An electron in a nanocrystal of cubic symmetry with 14 facets

In nm, the crystal is cut out by x ≤ 3 and x + y + z ≤ 4, with their images under every permutation and sign change of x, y and z. Bound the lowest eigenvalue λ of the continuum −∇² with hard walls, and the confinement energy 38.1λ/m meV for an effective mass of m = 0.04 electron masses.

Bounds are rounded outwards (lower ones down, upper ones up). Gaps, percentages and energies in meV come from the printed bounds.

facet | copies | corners | area | distance from (0, 0, 0) | copies×area/distance
x = 3 | 6 | (3, 0, −1), (3, 1, 0), (3, 0, 1), (3, −1, 0) | 2 | 3 | 4
x + y + z = 4 | 8 | (3, 0, 1), (3, 1, 0), (1, 3, 0), (0, 3, 1), (0, 1, 3), (1, 0, 3) | 13√3/2 | 4√3/3 | 39

The volume is 12 + 208/3 = 244/3, and a ball of that volume has a lower level (Faber–Krahn), so λ ≥ 1.366. A trial state that is constant on scaled copies of the surface gives λ ≤ π²Σ(area/distance)/(3×volume) ≈ π²×43.000/(3×81.333), at most 1.740.

The section at height z or −z has the area S = 28 − 8z − 2z² for 0 ≤ z ≤ 1 and 32 − 16z + 2z² for 1 ≤ z ≤ 3. By Faber–Krahn in the plane it costs at least V = (2.4048255…)²π/S, so the lowest level of −f″ + Vf is a lower bound. With each slab's least V, integrate −f″ + Vf = 1.23f downwards from f(3) = 0:

down to z | largest S | V ≥ | −f′/f
2.8 | 2.880 | 6.30 | 5.33
2.6 | 3.920 | 4.63 | 2.96
2.4 | 5.120 | 3.54 | 2.17
2.2 | 6.480 | 2.80 | 1.74
2 | 8.000 | 2.27 | 1.45
1.8 | 9.680 | 1.87 | 1.22
1.6 | 11.52 | 1.57 | 1.04
1.4 | 13.52 | 1.34 | 0.878
1.2 | 15.68 | 1.15 | 0.733
1 | 18.00 | 1.00 | 0.599
0.8 | 20.32 | 0.894 | 0.474
0.6 | 22.48 | 0.808 | 0.355
0.4 | 24.48 | 0.742 | 0.240
0.2 | 26.32 | 0.690 | 0.125
0 | 28.00 | 0.648 | 0.0077

With no node and f still growing at the middle, λ ≥ 1.23. Among states even under x → −x, y → −y and z → −z, Liu's Crouzeix–Raviart bound (8082 faces) puts the first two levels above 1.41 and 3.84. Given the second, Lehmann–Goerisch turns each Ritz upper bound into a lower one, here with polynomials on 45 tetrahedra:

degree | functions | lower | upper | gap/upper | time
2 | 85 | 1.474 | 1.492 | 1.2% | 20 ms
3 | 258 | 1.48030 | 1.48102 | 0.049% | 30 ms
4 | 578 | 1.48056 | 1.48068 | 0.0081% | 90 ms
6 | 1839 | 1.480616 | 1.480631 | 0.0010% | 0.4 s

With 1.480616 ≤ λ ≤ 1.480631, the energy is 1410.28 to 1410.31 meV, of which Faber–Krahn proves 92% and the slices 83%. The lowest level that is odd under x → −x lies in [2.98502, 2.98556], by the same method, so it is 1432.9 to 1433.5 meV higher.